Ground-state positivity for the Ising model in a tilted field on a star with three arms

Each site has a spin ½ with Pauli matrices X, Y, Z, and a string is a product of these. Without a trial state, bound ⟨O⟩ from below in every ground state, for
  (a) H = −4Z₁Z₂ − 4Z₁Z₃ − 4Z₁Z₄ − 3X₁ − 3X₂ − 3X₃ − 3X₄ − Z₁ − Z₂ − Z₃ − Z₄
    O = X₁
  (b) H = −2Z₁Z₂ − 2Z₁Z₃ − 2Z₁Z₄ − 2X₁ − X₂ − X₃ − X₄ − 2Z₁ − Z₂ − Z₃ − Z₄
    O = X₄
  (c) H = 3Z₁Z₂ + 3Z₁Z₃ + 3Z₁Z₄ − 2X₁ − 2X₂ − 2X₃ − 2X₄ − 2Z₁ − Z₂ − Z₃ − Z₄
    O = −Z₁Z₂
  (d) H = 3Z₁Z₂ + 3Z₁Z₃ + 3Z₁Z₄ − 2X₁ − 5X₂ − 5X₃ − 5X₄ − Z₁ − Z₂ − Z₃ − Z₄
    O = −Z₁Z₂

Lower bounds are rounded down. Percentages come from the rounded numbers as printed.

(a) No operator A can lower a ground state's energy E₀, so ⟨A†[H, A]⟩ = ⟨A†(H − E₀)A⟩ ≥ 0. Write Re for the Hermitian part. Take
  A₁ = Y₁ + 4iZ₁
    [H, A₁] = 8iX₁Z₂ + 8iX₁Z₃ + 8iX₁Z₄ − 6iZ₁ − 24Y₁ + 2iX₁
    Re(A₁†[H, A₁]) = −48 + 8Z₁Z₂ + 8Z₁Z₃ + 8Z₁Z₄ + 102X₁ + 2Z₁
Let W = 7Re(A₁†[H, A₁]), and compare it with O term by term:
operator | coefficient in W | in 714·O
X₁ | 7·102 = 714 | 714
Z₁Z₂ | 7·8 = 56 | 0
Z₁Z₃ | 7·8 = 56 | 0
Z₁Z₄ | 7·8 = 56 | 0
Z₁ | 7·2 = 14 | 0
1 | 7·(−48) = −336 | 0
So 714·O = W + 336 − 56Z₁Z₂ − 56Z₁Z₃ − 56Z₁Z₄ − 14Z₁. As ⟨W⟩ ≥ 0 and no string's mean exceeds 1 in size, ⟨O⟩ ≥ (336 − 56 − 56 − 56 − 14)/714 = 11/51 ≥ 0.2156.

Numerically (uncertified) the mean is 0.297, of which the bound proves 73%.

(b) Squares have nonnegative means in any state. A commutator with H has mean 0 in any eigenstate. Take
  A₁ = 3Z₄ − iY₄
    [H, A₁] = 4Z₁X₄ + 6iY₄ − 2Z₄ + 2X₄
    Re(A₁†[H, A₁]) = −12 + 4Z₁Z₄ + 20X₄ + 2Z₄
  A₂ = 3 − 2Z₁Z₄ − Z₄ + iY₄
    A₂†A₂ = 15 − 12Z₁Z₄ − 6Z₄ + 4Z₁ − 4Z₁X₄ − 2X₄
  i[H, Y₄]/2 = −2Z₁X₄ + Z₄ − X₄, whose mean is 0
Let W = 4Re(A₁†[H, A₁]) + A₂†A₂ − 2(i[H, Y₄]/2):
operator | in W | in 80·O
X₄ | 4·20 − 2 − 2·(−1) = 80 | 80
Z₁Z₄ | 4·4 − 12 = 4 | 0
Z₄ | 4·2 − 6 − 2 = 0 | 0
Z₁ | 4 | 0
Z₁X₄ | −4 − 2·(−2) = 0 | 0
1 | 4·(−12) + 15 = −33 | 0
So 80·O = W + 33 − 4Z₁Z₄ − 4Z₁. Thus ⟨O⟩ ≥ (33 − 4 − 4)/80 = 5/16 = 0.3125.

Numerically the mean is 0.326, of which the bound proves 96%.

(c) Take
  A₁ = 11Y₂ + 6iZ₁X₂ + 9iZ₂ + 2iX₂
    [H, A₁] = −66iZ₁X₂ − 68Y₂ − 24Y₁X₂ − 44iZ₂ + 22iX₂
    Re(A₁†[H, A₁]) = −1496 − 1134Z₁Z₂ + 144X₁ + 1096X₂ + 106Z₂ − 216Y₁Y₂
  A₂ = 6 − X₁ − 6X₂ − Z₂ − iY₁Z₂ + 6iZ₁Y₂
    A₂†A₂ = 111 − 12X₁ − 72X₂ − 12Z₂ + 2X₁Z₂ + 70Z₁Z₂ − 12Z₁X₂
  i[H, Z₁Y₂]/2 = 3X₂ − 2Y₁Y₂ + 2Z₁Z₂ − Z₁X₂, whose mean is 0
Let W = Re(A₁†[H, A₁]) + 9A₂†A₂ − 108(i[H, Z₁Y₂]/2):
operator | in W | in 720·O
Z₁Z₂ | −1134 + 9·70 − 108·2 = −720 | −720
X₁ | 144 + 9·(−12) = 36 | 0
X₂ | 1096 + 9·(−72) − 108·3 = 124 | 0
Z₂ | 106 + 9·(−12) = −2 | 0
Y₁Y₂ | −216 − 108·(−2) = 0 | 0
X₁Z₂ | 9·2 = 18 | 0
Z₁X₂ | 9·(−12) − 108·(−1) = 0 | 0
1 | −1496 + 9·111 = −497 | 0
So 720·O = W + 497 − 36X₁ − 124X₂ + 2Z₂ − 18X₁Z₂. Thus ⟨O⟩ ≥ (497 − 36 − 124 − 2 − 18)/720 = 317/720 ≥ 0.4402.

Numerically the mean is 0.777, of which the bound proves 57%.

(d) Take
  A₁ = 6Y₂ + 3iZ₁X₂ + 6iZ₂ + iX₂
    [H, A₁] = −36iZ₁X₂ − 76Y₂ − 12Y₁X₂ − 60iZ₂ + 12iX₂
    Re(A₁†[H, A₁]) = −912 − 444Z₁Z₂ + 36X₁ + 816X₂ − 4Z₂ − 72Y₁Y₂
  A₂ = 4Z₁Z₂ + X₂ − 4iZ₁Y₂
    A₂†A₂ = 33 − 32X₂ + 8Z₁Z₂
  i[H, Z₁Y₂]/2 = 3X₂ − 2Y₁Y₂ + 5Z₁Z₂ − Z₁X₂, whose mean is 0
Let W = Re(A₁†[H, A₁]) + 18A₂†A₂ − 36(i[H, Z₁Y₂]/2):
operator | in W | in 480·O
Z₁Z₂ | −444 + 18·8 − 36·5 = −480 | −480
X₁ | 36 | 0
X₂ | 816 + 18·(−32) − 36·3 = 132 | 0
Z₂ | −4 | 0
Y₁Y₂ | −72 − 36·(−2) = 0 | 0
Z₁X₂ | −36·(−1) = 36 | 0
1 | −912 + 18·33 = −318 | 0
So 480·O = W + 318 − 36X₁ − 132X₂ + 4Z₂ − 36Z₁X₂. Thus ⟨O⟩ ≥ (318 − 36 − 132 − 4 − 36)/480 = 11/48 ≥ 0.2291.

Numerically the mean is 0.456, of which the bound proves 50%.